Raising a lower bound a few operators at a time: 4 electrons in 4 orbitals of the molecule CN(O)C=O

The molecule C₂H₅NO₂ (SMILES CN(O)C=O, with its heavy atoms numbered from the left). Bond lengths in Å: N–C4 1.33; C4–O5 1.22. We keep 4 electrons in 4 localized RHF/6-31G* orbitals, and freeze the other 36. Filled in the mean field: 1 = σ(C4–O5), 2 = π(C4–O5). Empty: 3 = π*(N–C4–O5), 4 = σ*(C4–O5).

Let a_p and b_p remove an up and a down electron from orbital p, and E_pq = a_p†a_q + b_p†b_q. Then H = Σ h_pq E_pq + ½ Σ (pq|rs) (E_pq E_rs − δ_qr E_ps) is defined by these rounded integrals, with h_pq = h_qp and (pq|rs) = (qp|rs) = (rs|pq). Any others are set to zero. That can drop small repulsion integrals, apart from their mean field, which we add to h. With that and the rounding, this H is only a model of the active space. Energies are in millihartree.
h11 = −3348, h22 = −2369, h33 = −1614, h44 = −1664, h14 = 281, h23 = −230
(11|11) = 912, (11|22) = 654, (11|33) = 533, (11|44) = 771, (22|22) = 629, (22|33) = 473, (22|44) = 594, (33|33) = 518, (33|44) = 530, (44|44) = 716
(12|12) = 81, (13|13) = 22, (14|14) = 175, (23|23) = 119, (24|24) = 34, (34|34) = 40
(11|14) = −91, (11|23) = 60, (22|14) = −102, (22|23) = 113, (33|14) = 22, (33|23) = −25, (44|14) = −59, (44|23) = 40
(12|13) = 2, (12|24) = −15, (12|34) = −47, (13|24) = −26, (13|34) = 11, (14|23) = −110, (24|34) = −2

E₀ is the lowest energy of this finite-basis H for N↑ = 2 up and N↓ = 2 down electrons. Write u_p = a_p†a_p and d_p = b_p†b_p for the occupations. ⟨H⟩ is linear in the moments, the expectation values of normal-ordered products, which make up the reduced density matrices (RDMs). As H is real, we can take the state to be real, so that a product and its adjoint have the same moment. We also average every state over exchanging up and down, so that ⟨d1⟩ = ⟨u1⟩ and so on. Minimizing ⟨H⟩ over all values of the moments that meet a chosen set of necessary conditions is a semidefinite program, and gives a lower bound (the variational 2-RDM method, or bootstrap).

The N-representability conditions that we impose are:
- Sum rules: ⟨(N↑ − 2)X⟩ = ⟨(N↓ − 2)X⟩ = 0, where X is 1, a_p†a_q or b_p†b_q.
- Box bounds: a product of occupations has a moment between 0 and 1, and any other moment is within ±0.5.
- ⟨A†A⟩ ≥ 0 for each single operator A that is a product of one or two creators or annihilators.
- The square O†O has ⟨O†O⟩ ≥ 0 for every real combination O of the operators in a chosen basis, so that their moment matrix ⟨A†B⟩ is positive semidefinite. It has a block for each way of changing N↑ and N↓, up to exchanging them: a†a (with b†b and 1), a†b, aa, ba, a†a†, a†b†, a and a†. Complete blocks give the P (pair), Q (hole pair) and G (particle–hole) conditions.

This H is small enough to diagonalize, so we do that first. To make a trial state, we take the main kets of the exact lowest state, and optimize and round their amplitudes. This trial state, which we don't normalize, gives an upper bound. In its kets, pq creates the singlet pair a_p†b_q† + a_q†b_p†, and pp creates a_p†b_p†.
ψ = 100|11 22⟩ − 12|11 33⟩ − 5|22 44⟩ − 4|11 23⟩ + 3|14 23⟩ − 2|11 44⟩ − 2|12 34⟩ + |14 33⟩ + |33 44⟩
Its energy is U ≈ −7479.598, and its correlation energy, counted from its first ket, is 41. The orbitals hold 1.99, 1.96, 0.04 and 0.01 electrons. By the gap we mean U minus the lower bound, and by a gain or loss a rise or fall of the lower bound. We also solve with complete blocks beforehand, and use that bound and E₀ to judge our progress and decide when to stop.

We start with the operators that come nearest to annihilating ψ, those whose ⟨A†A⟩ in ψ is under 0.7 times its average over all states with this number and spin:
Block a†a: all but the constant, u1, u2, a3†a1, a3†a2, a4†a1, a4†a2, d1, d2, b3†b1, b3†b2, b4†b1 and b4†b2
Block a†b: all but a3†b1, a3†b2, a4†b1 and a4†b2
Block aa: all but a2a1
Block ba: all but b1a1, b2a1, b1a2 and b2a2
Block a†a†: all but a3†a4†
Block a†b†: all but a3†b3†, a3†b4†, a4†b3† and a4†b4†
Block a: a3, a4
Block a†: a1†, a2†
The bound is then −8233.

At each step we look for single operators or small groups that would rule out the current minimizer, and shortlist them, mainly by cheap estimates that use ψ. We try each candidate by solving again, and keep the one that raises the bound most per operator. Those that we show or work through are picked afterwards: the winner, and a sample that favours large gains and violations. Choices are made before rounding, and ties or very near ties are broken arbitrarily. Gains, losses and computed bounds follow from the rounded gaps, so a very small gain or loss shows as zero. Moments, matrix entries, weights and other diagnostics are each rounded from unrounded values, so they can disagree in the last digits, or show as zero when small. Numbers are computed in floating point unless they are called proved. Proved bounds are rounded outwards, and the windows between them come from the printed numbers, as do percentages. By the minimizer we mean the optimal moments, taken near their analytic centre if they aren't unique.

The dual solution is a certificate: it writes ⟨H⟩ as the bound plus nonnegative terms, such as weighted squares. A term's slack is its value in ψ, so the slacks add up to the gap and show where the bound, or ψ, falls short. In a tight certificate, an operator's square can therefore have a large weight only if the operator nearly annihilates ψ. A certificate's split into squares isn't unique, so squares that we quote in different places can come from different splits. In tables, O combines the new operators, and perhaps some already in the basis, so that its square has a negative average at the minimizer.

Step 1. The gap is 753. We try 32 candidates, and show 7.
Terms with most slack, taking at most one from each block: 440(0.5 − ⟨a1†b2†b3a4⟩) has 199; 336(0.5 + ⟨a1†a2†a4a3⟩) has 158; 350(0.5 + ⟨a1†b1†b4a4⟩) has 158.
The off-diagonal moments that lower the minimizer's energy most, relative to ψ, are ⟨a1†a4⟩ = −0.5 (0.00 in ψ; coefficient 1124 in ⟨H⟩, counting every term with this moment), ⟨d2a2†a3⟩ = −0.5 (−0.04 in ψ; coefficient 452 in ⟨H⟩) and ⟨a1†b2†b3a4⟩ = 0.5 (0.05 in ψ; coefficient −440 in ⟨H⟩).
add | O | ⟨O†O⟩ | in ψ | gain
a3†a2 | a1†a4 − u3 − 0.7 a3†a2 | −0.91 | 0.42 | 460
a4†a2 | a1†a2 − a1†a3 − 0.7 a4†a2 | −0.91 | 0.44 | 231
b4†b1 | a1†a4 − a2†a3 + 0.7 b4†b1 | −0.91 | 0.39 | 411
a4†b2 | a1†b2 − a1†b3 − 0.7 a4†b2 | −0.91 | 0.41 | 235
b1a2 | b4a2 + b1a3 + 0.7 b1a2 | −0.91 | 0.44 | 248
a3†a4† | a1†a2† + a1†a3† + 0.7 a3†a4† | −0.91 | 0.44 | 162
a4† | a1† − 0.4 a4† | −0.24 | 0.16 | 2
We keep a3†a2, which moves an electron from π(C4–O5) to π*(N–C4–O5). The new certificate has a3†a2 in the square of b1†b4 + 0.76 a1†a4 − 0.54 b2†b3 − 0.22 a3†a2 + …, with weight 998, and its cross terms with a3†a2 supply all of the coefficient −440 of ⟨a1†b2†b3a4⟩ in ⟨H⟩.

Step 2. The gap is 292.9. We try 33 candidates, and show 14.
Slack in each block or other part of the certificate, leaving out any that rounds to zero: box bounds 265, single operators 1, a†a 22, a†b 1, ba 2, a†b† 2.
(a) The minimizer has ⟨a1†b2†b4a3⟩ = 0.5 (0.02 in ψ; coefficient −104 in ⟨H⟩), ⟨a1†b1†b4a4⟩ = −0.5 (−0.05 in ψ; coefficient 350 in ⟨H⟩), ⟨u1⟩ = 0.99, ⟨u3⟩ = 0.01, ⟨u4⟩ = 0.01, ⟨u1d4⟩ = 0.01, ⟨u2d3⟩ = 0.01 and ⟨a1†b3†b4a2⟩ = 0.00. For O = a1†b4 − a2†b3 − 0.7 a4†b1,
⟨O†O⟩ = [⟨u4⟩ − ⟨u1d4⟩] + [⟨u3⟩ − ⟨u2d3⟩] + 0.49[⟨u1⟩ − ⟨u1d4⟩] + 2⟨a1†b3†b4a2⟩ + 1.4⟨a1†b1†b4a4⟩ − 1.4⟨a1†b2†b4a3⟩ = 0.00 + 0.00 + 0.48 + 0.00 − 0.70 − 0.70 = −0.92, against 0.41 in ψ.
Adding a4†b1 would constrain ⟨a1†b1†b4a4⟩, ⟨a1†b2†b4a3⟩ and ⟨a1†a4⟩, whose box-bound terms have slack 158 + 50 + 2 = 210. It gains 190.5.
(b) The minimizer has ⟨a2†b2†b4a4⟩ = −0.5 (−0.02 in ψ; coefficient 68 in ⟨H⟩), ⟨u2d2⟩ = 0.97 and ⟨u4d4⟩ = 0.00. For O = b4a4 + 0.4 b2a2,
⟨O†O⟩ = ⟨u4d4⟩ + 0.16⟨u2d2⟩ + 0.8⟨a2†b2†b4a4⟩ = 0.00 + 0.16 − 0.40 = −0.24, against 0.14 in ψ.
Adding b2a2 would constrain ⟨a2†b2†b4a4⟩, whose box-bound term has slack 33. It gains 32.1.
(c) The minimizer has ⟨u2⟩ = 0.99, ⟨u1d2⟩ = 0.98 and ⟨u3d4⟩ = 0.00. For O = a2†b1† − 0.4 a4†b3†,
⟨O†O⟩ = [1 − ⟨u1⟩ − ⟨u2⟩ + ⟨u1d2⟩] + 0.16[1 − ⟨u3⟩ − ⟨u4⟩ + ⟨u3d4⟩] − 0.8⟨a1†b2†b4a3⟩ = 0.00 + 0.16 − 0.40 = −0.24, against 0.14 in ψ.
Adding a4†b3† would constrain ⟨a1†b2†b4a3⟩ and ⟨a1†a4⟩, whose box-bound terms have slack 50 + 2 = 52. It gains 49.7.
Gains from other candidates: u1 → 2.2; a4†a1 → 166.3; d1 → 2.2; b4†b1 → 156.9; b4†b2 → 80.6; a3†b1 → 23.4; a4†b2 → 33.8; b1a1 → 164.9; a3†b3† → 21.9; a4†b4† → 177.7; a1 → 1.6.
We keep a4†b1, which moves an electron from σ(C4–O5) to σ*(C4–O5) and flips its spin. The new certificate has a4†b1 in the square of a1†b4 − 0.3 a2†b3 − 0.18 a4†b1 − 0.03 a4†b4 + …, with weight 980, and its cross terms with a4†b1 supply all of the coefficient 350 of ⟨a1†b1†b4a4⟩ in ⟨H⟩.

Step 3. The gap is 102.4. We try 25 candidates, and show 9.
(a) The minimizer has ⟨a1†b1†b3a3⟩ = −0.5 (0.00 in ψ; coefficient 44 in ⟨H⟩), ⟨u1⟩ = 0.98, ⟨u3⟩ = 0.03, ⟨u1d1⟩ = 0.96 and ⟨u3d3⟩ = 0.00. For O = a1†b1† + 0.4 a3†b3†,
⟨O†O⟩ = [1 − 2⟨u1⟩ + ⟨u1d1⟩] + 0.16[1 − 2⟨u3⟩ + ⟨u3d3⟩] + 0.8⟨a1†b1†b3a3⟩ = 0.00 + 0.15 − 0.40 = −0.25, against 0.16 in ψ.
Adding a3†b3† would constrain ⟨a1†b1†b3a3⟩, whose box-bound term has slack 22. It gains 24.4.
(b) The minimizer has ⟨a2†b2†b4a4⟩ = −0.5 (−0.02 in ψ; coefficient 68 in ⟨H⟩), ⟨u2⟩ = 0.97, ⟨u4⟩ = 0.02 and ⟨u2d4⟩ = 0.02. For O = a2†b4 − 0.4 a4†b2,
⟨O†O⟩ = [⟨u4⟩ − ⟨u2d4⟩] + 0.16[⟨u2⟩ − ⟨u2d4⟩] + 0.8⟨a2†b2†b4a4⟩ = 0.00 + 0.15 − 0.40 = −0.25, against 0.14 in ψ.
Adding a4†b2 would constrain ⟨a2†b2†b4a4⟩, whose box-bound term has slack 33. It gains 38.3.
(c) For O = b3a3 + 0.4 b1a1,
⟨O†O⟩ = ⟨u3d3⟩ + 0.16⟨u1d1⟩ + 0.8⟨a1†b1†b3a3⟩ = 0.00 + 0.15 − 0.40 = −0.25, against 0.17 in ψ.
Adding b1a1 would constrain ⟨a1†b1†b3a3⟩, whose box-bound term has slack 22. It gains 23.7.
Gains from other candidates: a3†a1 → 26.5; a4†a2 → 37.0; b4†b2 → 37.0; a3†b2 → 10.9; b2a2 → 32.3; a4†b4† → 35.9.
We keep a4†b2, which moves an electron from π(C4–O5) to σ*(C4–O5) and flips its spin. To see why a1†b3 and a4†b2 go together, note that a1†b3|14 23⟩ = −a4†b2|11 22⟩ and a1†b3|12 34⟩ = a4†b2|11 22⟩. In ψ, |14 23⟩, |12 34⟩ and |11 22⟩ have amplitudes 3, −2 and 100, so they cancel in a1†b3 + 0.05 a4†b2. Its square averages to 0.00019 in ψ, against 0.0026 for a1†b3 alone. The new certificate has a4†b2 in the square of a1†b3 − 0.5 a2†b4 + 0.12 a4†b2 − 0.11 a4†b3 + …, with weight 555, and its cross terms with a4†b2 supply all of the coefficient 68 of ⟨a2†b2†b4a4⟩ in ⟨H⟩.

Step 4. The gap is 64.1. We try 22 candidates.
Terms with most slack: 44(0.5 + ⟨a1†b1†b3a3⟩) has 22; the square of a1†a4 + 0.9 b1†b4 − 0.72 b2†b3 + 0.31 d3 + … with weight 605 has 16.
Off the diagonal, the energy is lowered most by ⟨a1†b1†b4a4⟩ = −0.13 (−0.05 in ψ; coefficient 350 in ⟨H⟩), ⟨a1†b1†b3a3⟩ = −0.5 (0.00 in ψ; coefficient 44 in ⟨H⟩), ⟨a1†b2†b3a4⟩ = 0.10 (0.05 in ψ; coefficient −440 in ⟨H⟩) and ⟨a1†a2†a4a3⟩ = −0.07 (−0.03 in ψ; coefficient 336 in ⟨H⟩).
As a check, we then solve for each operator not yet in block a†a, with these gains: the constant → 0.6; u1 → 0.6; u2 → 0.6; a3†a1 → 22.4; a4†a1 → 13.5; a4†a2 → 3.0; d1 → 0.6; d2 → 0.6; b3†b1 → 22.4; b3†b2 → 7.8; b4†b1 → 11.7; b4†b2 → 3.0.
And for each not yet in block a†b: a3†b1 → 24.0; a3†b2 → 8.9.
And for each not yet in block aa: a2a1 → 0.3.
And for each not yet in block ba: b1a1 → 19.6; b2a1 → 0.0; b1a2 → 0.0; b2a2 → 3.0.
And for each not yet in block a†a†: a3†a4† → 0.3.
And for each not yet in block a†b†: a3†b3† → 22.8; a3†b4† → 0.1; a4†b3† → 0.1; a4†b4† → 1.6.
The best of these is also the best of our candidates. We keep a3†b1, which moves an electron from σ(C4–O5) to π*(N–C4–O5) and flips its spin. Note that a2†b4|14 23⟩ = −a3†b1|11 22⟩ and a2†b4|12 34⟩ = a3†b1|11 22⟩. In ψ, |14 23⟩, |12 34⟩ and |11 22⟩ have amplitudes 3, −2 and 100, so they cancel in a2†b4 + 0.05 a3†b1. Its square averages to 0.00058 in ψ, against 0.0030 for a2†b4 alone. The new certificate has a3†b1 in the square of a2†b4 − 0.67 a1†b3 − 0.28 a1†b2 + 0.09 a3†b1 + …, with weight 355, and its cross terms with a3†b1 supply all of the coefficient 44 of ⟨a1†b1†b3a3⟩ in ⟨H⟩.

If a square averages to −v at the minimizer, forcing it up to zero should raise the bound by about kv²/2, where k is its stiffness. A new operator often gains more than that, since it allows other squares too. One extra solve gives the stiffness of every square: 1/k = gᵀ(∇²Φ)⁻¹g, where g is the gradient of that average with respect to the independent moments, and Φ = −μ Σ log det is the interior-point solver's barrier, summed over the blocks and scalar inequalities, at the central path's point with μ = gap/200. These estimates can be a poor guide, so we leave them out at steps where box bounds account for much of the gap.

Step 5. The gap is 40.1. We try 25 candidates, and show 12.
(a) The minimizer has ⟨u2d3⟩ = 0.022 (0.005 in ψ), ⟨a1†b2†b4a3⟩ = 0.093 (0.02 in ψ; coefficient −104 in ⟨H⟩), ⟨a2†b2†b3a3⟩ = −0.143 (−0.117 in ψ; coefficient 238 in ⟨H⟩), ⟨u1⟩ = 0.98, ⟨u2⟩ = 0.97, ⟨u3⟩ = 0.031, ⟨u1d4⟩ = 0.00 and ⟨a1†b3†b4a2⟩ = 0.01. For O = a2†b3 − 0.1 a3†b2 + 0.1 a4†b1,
⟨O†O⟩ = [⟨u3⟩ − ⟨u2d3⟩] + 0.01[⟨u2⟩ − ⟨u2d3⟩] + 0.01[⟨u1⟩ − ⟨u1d4⟩] + 0.2⟨a2†b2†b3a3⟩ − 0.2⟨a1†b2†b4a3⟩ + 0.02⟨a1†b3†b4a2⟩ = 0.0090 + 0.0095 + 0.0098 − 0.0286 − 0.0186 + 0.0002 = −0.0187, against 0.0070 in ψ.
Adding a3†b2 would give the enlarged matrix the lowest eigenvalue −0.028, whose eigenvector's square has stiffness 16000, which suggests a gain of 6.3. It gains 8.8.
(b) The minimizer has ⟨a1†a2†a4a3⟩ = −0.08 (−0.03 in ψ; coefficient 336 in ⟨H⟩) and ⟨a1†b1†b4a4⟩ = −0.13 (−0.05 in ψ; coefficient 350 in ⟨H⟩). For A = a1†a4, B = b2†b3, C = a3†a2 and D = b4†b1,
⟨A†A⟩ = ⟨u4⟩ − ⟨u1u4⟩ = 0.018
⟨A†B⟩ = ⟨a1†b3†b2a4⟩ = −0.004, ⟨B†B⟩ = ⟨u3⟩ − ⟨u2u3⟩ = 0.031
⟨A†C⟩ = −⟨a1†a2†a4a3⟩ = 0.076, ⟨B†C⟩ = ⟨a2†b2†b3a3⟩ = −0.143, ⟨C†C⟩ = ⟨u2⟩ − ⟨u2u3⟩ = 0.97
⟨A†D⟩ = ⟨a1†b1†b4a4⟩ = −0.129, ⟨B†D⟩ = −⟨a1†a2†a4a3⟩ = 0.076, ⟨C†D⟩ = ⟨a1†b3†b2a4⟩ = 0.00, ⟨D†D⟩ = ⟨u1⟩ − ⟨u1u4⟩ = 0.98
So O = A − 0.8B − 0.2C + 0.2D has ⟨O†O⟩ = −0.030, against 0.027 in ψ.
Adding b4†b1 would give eigenvalue −0.023 and stiffness 26000, so we expect 6.9. It gains 12.0.
Gains from other candidates: the constant → 0.5; a4†a1 → 11.9; a4†a1 and b3†b2 → 23.4; a4†a1 and b4†b1 → 22.4; d1 → 0.6; b3†b1 → 1.3; b3†b2 → 6.9; b4†b2 → 1.6; b2a2 → 3.4; a3†b3† → 3.5.
We keep b4†b1, which moves an electron from σ(C4–O5) to σ*(C4–O5). Note that a1†a4|22 44⟩ = b4†b1|11 22⟩. These kets have amplitudes −5 and 100 in ψ, so they cancel in a1†a4 + 0.05 b4†b1. Its square averages to 0.0034 in ψ, against 0.0059 for a1†a4 alone. The new certificate has b4†b1 in the square of a1†a4 − 0.59 b2†b3 + 0.53 b1†b4 + 0.11 b4†b1 + …, with weight 776, and its cross terms with b4†b1 supply 174 of the coefficient 350 of ⟨a1†b1†b4a4⟩ in ⟨H⟩.

Step 6. The gap is 28.14. We try 22 candidates.
Terms with most slack: the square of a1†a4 − 0.97 b2†b3 + 0.74 b1†b4 + 0.35 d3 + … with weight 464 has 10; the square of a1†b4 − 0.75 a2†b3 + 0.26 a2†b2 − 0.23 a3†b3 + … with weight 461 has 9.
Off the diagonal, the energy is lowered most by ⟨a1†b2†b3a4⟩ = 0.09 (0.05 in ψ; coefficient −440 in ⟨H⟩), ⟨a1†b1†b4a4⟩ = −0.10 (−0.05 in ψ; coefficient 350 in ⟨H⟩) and ⟨a2†b2†b3a3⟩ = −0.17 (−0.12 in ψ; coefficient 238 in ⟨H⟩).
As a check, we then solve for each operator not yet in block a†a, with these gains: the constant → 1.69; u1 → 1.70; u2 → 1.68; a3†a1 → 1.13; a4†a1 → 10.49; a4†a2 → 1.28; d1 → 1.72; d2 → 1.67; b3†b1 → 1.13; b3†b2 → 11.49; b4†b2 → 1.28.
And for each not yet in block a†b: a3†b2 → 9.23.
And for each not yet in block ba: b1a1 → 0.57; b2a1 → 0.17; b1a2 → 0.17; b2a2 → 3.64.
And for each not yet in block a†b†: a3†b3† → 3.69; a3†b4† → 0.02; a4†b3† → 0.02; a4†b4† → 0.64.
The best of these is also the best of our candidates. We keep b3†b2, which moves an electron from π(C4–O5) to π*(N–C4–O5). Note that a2†a3|11 33⟩ = b3†b2|11 22⟩. These kets have amplitudes −12 and 100 in ψ, so they cancel in a2†a3 + 0.12 b3†b2. Its square averages to 0.0051 in ψ, against 0.019 for a2†a3 alone. The new certificate has b3†b2 in the square of a1†a4 − 0.48 a2†a3 − 0.17 b2†b3 − 0.14 b3†b2 + …, with weight 942, and its cross terms with b3†b2 supply −261 of the coefficient −440 of ⟨a1†b2†b3a4⟩ in ⟨H⟩.

Step 7. The gap is 16.65. We try 22 candidates, and show 11.
Slack by part: box bounds 0.1, single operators 0.3, a†a 6.4, a†b 9.0, aa 0.1, ba 0.4, a†a† 0.1, a†b† 0.3.
(a) The minimizer has ⟨a2†b2†b3a3⟩ = −0.176 (−0.12 in ψ; coefficient 238 in ⟨H⟩), ⟨u2d2⟩ = 0.94 and ⟨u3d3⟩ = 0.014. For O = b3a3 + 0.2 b2a2,
⟨O†O⟩ = ⟨u3d3⟩ + 0.04⟨u2d2⟩ + 0.4⟨a2†b2†b3a3⟩ = 0.0140 + 0.0376 − 0.0704 = −0.0188, against 0.0064 in ψ.
Adding b2a2 would give eigenvalue −0.021 and stiffness 9400, so we expect 2.1. It gains 2.79.
(b) The minimizer has ⟨a1†b2†b4a3⟩ = 0.11 (0.02 in ψ; coefficient −104 in ⟨H⟩), ⟨u2d3⟩ = 0.016 (0.005 in ψ), ⟨u1⟩ = 0.99, ⟨u2⟩ = 0.96, ⟨u3⟩ = 0.035, ⟨u1d4⟩ = 0.00 and ⟨a1†b3†b4a2⟩ = 0.01. For O = a2†b3 − 0.2 a3†b2 + 0.1 a4†b1,
⟨O†O⟩ = [⟨u3⟩ − ⟨u2d3⟩] + 0.04[⟨u2⟩ − ⟨u2d3⟩] + 0.01[⟨u1⟩ − ⟨u1d4⟩] + 0.4⟨a2†b2†b3a3⟩ − 0.2⟨a1†b2†b4a3⟩ + 0.04⟨a1†b3†b4a2⟩ = 0.019 + 0.038 + 0.010 − 0.070 − 0.022 + 0.000 = −0.025, against 0.013 in ψ.
Adding a3†b2 would give eigenvalue −0.039 and stiffness 9000, so we expect 6.8. It gains 9.39.
(c) The minimizer has ⟨a1†b2†b4a3⟩ = 0.107 (0.02 in ψ; coefficient −104 in ⟨H⟩), ⟨u4⟩ = 0.009, ⟨u1u3⟩ = 0.03 and ⟨u2u4⟩ = 0.008. For O = a2†a4 − 0.1 b3†b1,
⟨O†O⟩ = [⟨u4⟩ − ⟨u2u4⟩] + 0.01[⟨u1⟩ − ⟨u1u3⟩] − 0.2⟨a1†b2†b4a3⟩ = 0.0010 + 0.0096 − 0.0214 = −0.0108, against 0.0077 in ψ.
Adding b3†b1 would give eigenvalue −0.012 and stiffness 23000, so we expect 1.7. It gains 3.28.
Gains from other candidates: a3†a1 → 3.28; a3†a1, a4†a2 and b4†b2 → 5.87; a4†a2 → 4.24; d1 → 1.97; b2a1 → 0.71; a3†b3† → 2.55; a3†b4† → 0.52; a4†b3† → 0.52.
We keep a3†b2, which moves an electron from π(C4–O5) to π*(N–C4–O5) and flips its spin. Note that a2†b3|11 33⟩ = −a3†b2|11 22⟩. These kets have amplitudes −12 and 100 in ψ, so they cancel in a2†b3 − 0.12 a3†b2. Its square averages to 0.00060 in ψ, against 0.015 for a2†b3 alone. The new certificate has a3†b2 in the square of a2†b3 − 0.32 a1†b4 − 0.18 a3†b3 − 0.15 a3†b2 + …, with weight 508, and its cross terms with a3†b2 supply 156 of the coefficient 238 of ⟨a2†b2†b3a3⟩ in ⟨H⟩.

Step 8. The gap is 7.26. We try 21 candidates, and show 10.
Slack by part: box bounds 0.2, single operators 0.3, a†a 2.6, a†b 1.9, aa 0.1, ba 1.0, a†a† 0.1, a†b† 1.1.
(a) The minimizer has ⟨d2a2†a3⟩ = −0.067 (−0.039 in ψ; coefficient 452 in ⟨H⟩) and ⟨a2†b2†b3a3⟩ = −0.122 (−0.117 in ψ; coefficient 238 in ⟨H⟩). For A = a2†a3, B = b3†b2, C = d2 and D = b4†b1,
⟨A†A⟩ = ⟨u3⟩ − ⟨u2u3⟩ = 0.02190
⟨A†B⟩ = ⟨a2†b2†b3a3⟩ = −0.1221, ⟨B†B⟩ = ⟨u2⟩ − ⟨u2u3⟩ = 0.978
⟨A†C⟩ = ⟨d2a2†a3⟩ = −0.0670, ⟨B†C⟩ = 0, ⟨C†C⟩ = ⟨u2⟩ = 0.98
⟨A†D⟩ = ⟨a1†b2†b3a4⟩ = 0.0536, ⟨B†D⟩ = −⟨a1†a3†a4a2⟩ = −0.009, ⟨C†D⟩ = ⟨u2a1†a4⟩ = 0.022, ⟨D†D⟩ = ⟨u1⟩ − ⟨u1u4⟩ = 0.99
So O = A + 0.12B + 0.07C − 0.05D has ⟨O†O⟩ = −0.00083, against 0.0022 in ψ.
Adding d2 would give eigenvalue −0.0064 and stiffness 46000, so we expect 0.94. It gains 1.78.
(b) The minimizer has ⟨a2†b2†b4a4⟩ = −0.041 (−0.019 in ψ; coefficient 68 in ⟨H⟩), ⟨a2†b2†b3a3⟩ = −0.122 (−0.117 in ψ; coefficient 238 in ⟨H⟩), ⟨u3d3⟩ = 0.0130 (0.0143 in ψ), ⟨u2d2⟩ = 0.97, ⟨u4d4⟩ = 0.004 and ⟨a3†b3†b4a4⟩ = 0.0020. For O = b3a3 + 0.5 b4a4 + 0.15 b2a2,
⟨O†O⟩ = ⟨u3d3⟩ + 0.25⟨u4d4⟩ + 0.0225⟨u2d2⟩ + ⟨a3†b3†b4a4⟩ + 0.3⟨a2†b2†b3a3⟩ + 0.15⟨a2†b2†b4a4⟩ = 0.0130 + 0.0010 + 0.0218 + 0.0020 − 0.0366 − 0.0062 = −0.0050, against 0.0012 in ψ.
Adding b2a2 would give eigenvalue −0.0045 and stiffness 27000, so we expect 0.27. It gains 0.34.
Gains from other candidates: u1 → 1.75; u2 → 1.78; a4†a1 and d1 → 3.13; a4†a1 and d2 → 3.15; a4†a2 → 0.29; d1 → 1.73; a3†b3† and a4†b4† → 0.84; a4†b4† → 0.43.
We keep d2, which counts the down electrons in π(C4–O5).

Step 9. The gap is 5.48. We try 21 candidates, and show 8.
add | lowest eigenvector of the enlarged matrix | eigenvalue −v | eigenvector's square in ψ | k | kv²/2 | gain
1 | 0.6 d2 + 0.3 u3 + 0.3 d3 − 0.5 + … | −0.0010 | 0.0012 | 550000 | 0.28 | 0.39
a4†a1 | 0.5 a2†a3 + 0.5 b2†b3 − 0.5 b1†b4 − 0.07 a4†a1 + … | −0.0022 | 0.00044 | 690000 | 1.7 | 1.37
a4†a2 | 0.6 b2†b4 − 0.6 b1†b3 + 0.3 a1†a3 + 0.06 a4†a2 + … | −0.0021 | 0.0010 | 180000 | 0.40 | 0.55
b2a2 | 0.9 b3a3 + 0.4 b4a4 + 0.1 b2a2 − 0.1 b4a1 + … | −0.0040 | 0.0013 | 31000 | 0.25 | 0.27
a3†b3† | 0.9 a2†b2† + 0.5 a1†b1† + 0.1 a3†b3† + 0.08 a1†b4† + … | −0.0030 | 0.0021 | 39000 | 0.18 | 0.22
a3†b3†, a4†b4† | 0.7 a1†b1† + 0.7 a2†b2† + 0.1 a3†b3† + 0.07 a4†b4† + … | −0.0078 | 0.0010 | 25000 | 0.76 | 0.86
a4†b3† | 0.6 a1†b3† − 0.6 a3†b1† + 0.4 a4†b2† − 0.03 a4†b3† + … | −0.00027 | 0.00075 | 170000 | 0.01 | 0.01
a4†b4† | 0.9 a1†b1† + 0.3 a2†b2† + 0.2 a2†b3† + 0.07 a4†b4† + … | −0.0040 | 0.0013 | 72000 | 0.58 | 0.54
We keep a4†a1, which moves an electron from σ(C4–O5) to σ*(C4–O5). The new certificate has a4†a1 in the square of b1†b4 + 0.91 a1†a4 − 0.46 a2†a3 + 0.09 a4†a1 + …, with weight 552, and its cross terms with a4†a1 supply 104 of the coefficient 350 of ⟨a1†b1†b4a4⟩ in ⟨H⟩.

Step 10. The gap is 4.11. We try 18 candidates.
Slack by part: box bounds 0.12, single operators 0.25, a†a 1.34, a†b 1.57, aa 0.11, ba 0.53, a†a† 0.11, a†b† 0.08.
As a check, we then solve for each operator not yet in block a†a, with these gains: the constant → 0.29; u1 → 0.54; u2 → 0.00; a3†a1 → 0.15; a4†a2 → 0.42; d1 → 0.29; b3†b1 → 0.15; b4†b2 → 0.42.
And for each not yet in block ba: b1a1 → 0.07; b2a1 → 0.05; b1a2 → 0.05; b2a2 → 0.25.
And for each not yet in block a†b†: a3†b3† → 0.11; a3†b4† → 0.00; a4†b3† → 0.00; a4†b4† → 0.50.
The best of these is also the best of our candidates. We keep u1, which counts the up electrons in σ(C4–O5). The new certificate has u1 in the square of d2 − 0.99 u1 + 0.99 d3 − 0.94 u4 + …, with weight 149.

Step 11. The gap is 3.57. We try 18 candidates, and show 6.
Terms with most slack: the square of a1†a4 + 0.94 b1†b4 − 0.28 a2†a3 + 0.28 d3 + … with weight 608 has 0.6; the square of a2†b4 − 0.77 a1†b3 + 0.56 a1†b2 − 0.17 a4†b3 + … with weight 363 has 0.6.
add | eigenvector | −v | in ψ | k | kv²/2 | gain
a4†a2 | 0.6 b2†b4 − 0.5 a1†a2 − 0.3 b1†b3 + 0.05 a4†a2 + … | −0.0011 | 0.00067 | 330000 | 0.20 | 0.40
d1 | 0.7 d4 − 0.4 d2 − 0.4 u4 + 0.3 d1 + … | −0.00022 | 0.0014 | 350000 | 0.01 | 0.03
b1a1, b2a2 | 0.7 b4a4 + 0.7 b3a3 + 0.1 b2a2 + 0.07 b1a1 + … | −0.0058 | 0.0022 | 22000 | 0.37 | 0.49
b2a1 | 0.6 b4a2 − 0.6 b2a4 − 0.3 b3a1 − 0.019 b2a1 + … | −0.00022 | 0.00060 | 1600000 | 0.04 | 0.04
b2a2 | 0.9 b3a3 + 0.5 b4a4 + 0.1 b2a2 + 0.05 b3a2 + … | −0.0010 | 0.0013 | 39000 | 0.02 | 0.06
a3†b3†, a4†b4† | 0.7 a1†b1† + 0.7 a2†b2† + 0.1 a3†b3† + 0.08 a4†b4† + … | −0.0078 | 0.0018 | 23000 | 0.70 | 0.87
We keep a3†b3† and a4†b4†. The new certificate has a4†b4† in the square of a1†b1† + 0.61 a2†b2† + 0.08 a4†b4† − 0.08 a1†b4† + …, with weight 165, and its cross terms with a4†b4† supply 17 of the coefficient 68 of ⟨a2†b2†b4a4⟩ in ⟨H⟩.

Step 12. The gap is 2.697. We try 13 candidates, and show 8.
(a) The minimizer has ⟨a2†b2†b4a4⟩ = −0.035 (−0.019 in ψ; coefficient 68 in ⟨H⟩), ⟨a3†b3†b4a4⟩ = 0.0004 (0.0023 in ψ; coefficient 80 in ⟨H⟩), ⟨a2†b2†b3a3⟩ = −0.121 (−0.117 in ψ; coefficient 238 in ⟨H⟩), ⟨u2d2⟩ = 0.97, ⟨u3d3⟩ = 0.0142 and ⟨u4d4⟩ = 0.004. For O = b3a3 + 0.6 b4a4 + 0.15 b2a2,
⟨O†O⟩ = ⟨u3d3⟩ + 0.36⟨u4d4⟩ + 0.0225⟨u2d2⟩ + 1.2⟨a3†b3†b4a4⟩ + 0.3⟨a2†b2†b3a3⟩ + 0.18⟨a2†b2†b4a4⟩ = 0.0142 + 0.0014 + 0.0218 + 0.0005 − 0.0363 − 0.0063 = −0.0047, against 0.0014 in ψ.
Adding b2a2 would give eigenvalue −0.0034 and stiffness 33000, so we expect 0.19. It gains 0.230.
(b) The minimizer has ⟨u1d1⟩ = 0.99, ⟨u4d4⟩ = 0.0042, ⟨a1†b1†b2a2⟩ = 0.00, ⟨a1†b1†b3a3⟩ = −0.009 and ⟨a1†b1†b4a4⟩ = −0.060. For O = b3a3 + b4a4 + 0.2 b2a2 + 0.07 b1a1,
⟨O†O⟩ = ⟨u3d3⟩ + ⟨u4d4⟩ + 0.04⟨u2d2⟩ + 0.0049⟨u1d1⟩ + 2⟨a3†b3†b4a4⟩ + 0.4⟨a2†b2†b3a3⟩ + 0.14⟨a1†b1†b3a3⟩ + 0.4⟨a2†b2†b4a4⟩ + 0.14⟨a1†b1†b4a4⟩ + 0.028⟨a1†b1†b2a2⟩ = 0.0621 (diagonal) − 0.0713 (cross terms) = −0.0092, against 0.0041 in ψ.
Adding b1a1 and b2a2 would give eigenvalue −0.0054 and stiffness 25000, so we expect 0.36. They gain 0.460, and separately they gain 0.000 and 0.230.
Gains from other candidates: a3†a1 → 0.069; a4†a2 → 0.763; d1 → 0.129; b4†b2 → 0.763; b2a1 → 0.074; b1a2 → 0.074.
We keep a4†a2, which moves an electron from π(C4–O5) to σ*(C4–O5).

Step 13. The gap is 1.934. We try 13 candidates, and show 7.
Terms with most slack: the square of a1†a2 + 0.72 b1†b2 − 0.56 b2†b4 − 0.51 a4†a3 + … with weight 296 has 0.43; the square of a1†b1 − 0.86 a1†b4 + 0.81 a4†b4 + 0.7 a2†b2 + … with weight 168 has 0.17.
add | eigenvector | −v | in ψ | k | kv²/2 | gain
a3†a1, b4†b2 | 0.7 a2†a4 + 0.5 b1†b3 − 0.2 b2†b4 + 0.2 b3†b4 + … | −0.00039 | 0.00054 | 430000 | 0.033 | 0.117
b3†b1 | 0.8 b2†b4 + 0.5 a1†a3 − 0.2 b1†b2 + 0.03 b3†b1 + … | −0.00037 | 0.00054 | 500000 | 0.034 | 0.075
b4†b2 | 0.4 a2†a4 + 0.4 b2†b4 − 0.4 a1†a2 + 0.03 b4†b2 + … | −0.00016 | 0.00041 | 1400000 | 0.018 | 0.045
b1a1 | 0.8 b4a4 + 0.3 b3a3 − 0.3 b3a2 + 0.06 b1a1 + … | −0.0013 | 0.0018 | 52000 | 0.044 | 0.048
b1a1, b2a2 | 0.7 b4a4 + 0.7 b3a3 + 0.1 b2a2 + 0.05 b1a1 + … | −0.0056 | 0.00034 | 30000 | 0.47 | 0.560
b2a1 | 0.7 b2a4 − 0.6 b4a2 + 0.3 b3a1 + 0.02 b2a1 + … | −0.00017 | 0.00062 | 800000 | 0.012 | 0.014
b2a2 | 0.8 b3a3 + 0.6 b4a4 + 0.1 b2a2 − 0.07 b3a2 + … | −0.0032 | 0.00087 | 40000 | 0.20 | 0.255
We keep b1a1 and b2a2. The new certificate has b1a1 in the square of b4a4 + 0.8 b3a3 − 0.15 b3a2 + 0.06 b1a1 + …, with weight 134, and its cross terms with b1a1 supply 13 of the coefficient 44 of ⟨a1†b1†b3a3⟩ in ⟨H⟩.

With 15 operators added, the bound is −7480.972 and the gap is 1.374. We stop here, because little is left to gain in this way.

To judge what completing one block would gain, we can add up kv²/2 over the negative eigenvectors that it would have at the last minimizer:
block | lowest eigenvalue | Σ kv²/2 | gain
a†a | −0.00046 | 0.082 | 0.165
aa | 0 | 0 | 0.000
ba | −0.00028 | 0.005 | 0.004
a†a† | 0 | 0 | 0.000
a†b† | −0.00027 | 0.005 | 0.006
Completing every block, which gives all of P, Q and G, would leave a gap of 1.209. Adding the T1 and T2 conditions as well, ⟨O†O + OO†⟩ ≥ 0 for every cubic O, would leave 0.271.

To see which of the first 12 choices still matter, we take each out of the final basis in turn:
operators | gain when added | loss if removed now
a3†a2 | 460 | 5.51
a4†b1 | 190.5 | 1.70
a4†b2 | 38.3 | 0.007
a3†b1 | 24.0 | 0.021
b4†b1 | 12.0 | 1.570
b3†b2 | 11.49 | 5.51
a3†b2 | 9.39 | 2.26
d2 | 1.78 | 0.091
a4†a1 | 1.37 | 1.569
u1 | 0.54 | 0.095
a3†b3†, a4†b4† | 0.87 | 1.366
a4†a2 | 0.763 | 0.863

Call an orbital full if it holds over 1.5 electrons in ψ, empty if under 0.5, and otherwise half-full. This is what the bound loses when a whole class of operators is taken out of the basis, leaving aside the constant and any linear operators:
takes electrons from | puts them into | operators | loss
full | full | 10 | 5.57
empty | full | 12 | 433
full | empty | 9 | 429
empty | empty | 12 | 4.92
empty, full | – | 12 | 0.068
empty, empty | – | 5 | 0.576
full, full | – | 2 | 0.560
– | full, full | 5 | 1.366
– | empty, full | 12 | 0.085
– | empty, empty | 2 | 1.366

A cheaper search takes the candidate with the highest score per operator at each step, without trying the others. Let −v be the lowest eigenvalue that the candidate's block would have at the minimizer, and s the average in ψ of that eigenvector's square. From the same start, each score picks up to 13 operators, and stops sooner if it finds no candidate that fits. These are its picks, and the gap after each:
By the violation v: a3†a1 → 539; a3†a2 → 224.0; a4†b4† → 48.0; a4†a1 → 27.01; b2a2 → 22.54; b3†b2 → 9.95; a3†b3† → 8.50; d1 → 6.71; a3†b2 and a4†b1 → 4.09; b4†b1 → 2.541; b1a1 → 1.970; a4†b2 → 1.801.
By the relative violation v/(v + s): b2a2 → 615; a4†a1 → 229.5; a3†a1 → 101.9; a4†b4† → 101.8; a3†a2 → 22.54; a3†b3† → 20.43; a3†b1 → 19.90; b1a1 → 17.99; b3†b2 → 8.13; the constant → 6.26; b4†b1 → 5.14; a3†b2 → 3.68; a4†b1 → 1.835.
By their product v²/(v + s): a4†a2 → 522; a3†a2 → 212.3; b1a1 → 50.6; a4†a1 → 28.03; b2a2 → 22.29; b3†b2 → 9.18; a3†b2 and a4†b1 → 6.94; d1 and b4†b1 → 4.17; a3†b3† → 2.923; a4†b4† → 1.577; a3†b1 → 1.472.
The search above left 1.934 after 13 operators.

The sum-of-squares certificate for the conditions that we chose, rounded to rational numbers and verified in exact arithmetic, proves E₀ ≥ −7480.973. These are some of its main squares:
weight | operator | slack
1026 | a1†a4 + 0.52 b1†b4 − 0.4 a2†a3 − 0.24 b2†b3 + … | 0.24
409 | a1†b4 − 0.48 a2†b3 + 0.21 a1†b1 + 0.2 a2†b2 + … | 0.02
392 | b1†b4 + 0.64 a2†a3 + 0.29 b2†b3 − 0.19 d3 + … | 0.16
287 | a1†b1† + 0.52 a2†b2† + 0.07 a4†b4† + 0.06 a3†b3† + … | 0.02
231 | a1†a2 + 0.93 b1†b2 − 0.63 a4†a3 − 0.58 a1†a3 + … | 0.12
134 | b4a4 + 0.8 b3a3 − 0.18 b3a2 + 0.14 b4a1 + … | 0.03
Since a1†a4 puts an electron into the nearly full σ(C4–O5), it nearly annihilates ψ, and its square averages to only 0.0059 there.

With the trial state, we have proved −7480.973 ≤ E₀ ≤ −7479.598, a window of 1.375, or 3.4% of ψ's correlation energy. Our earlier diagonalization gave E₀ ≈ −7479.868, so the lower bound is off by 1.105 and the upper by 0.270.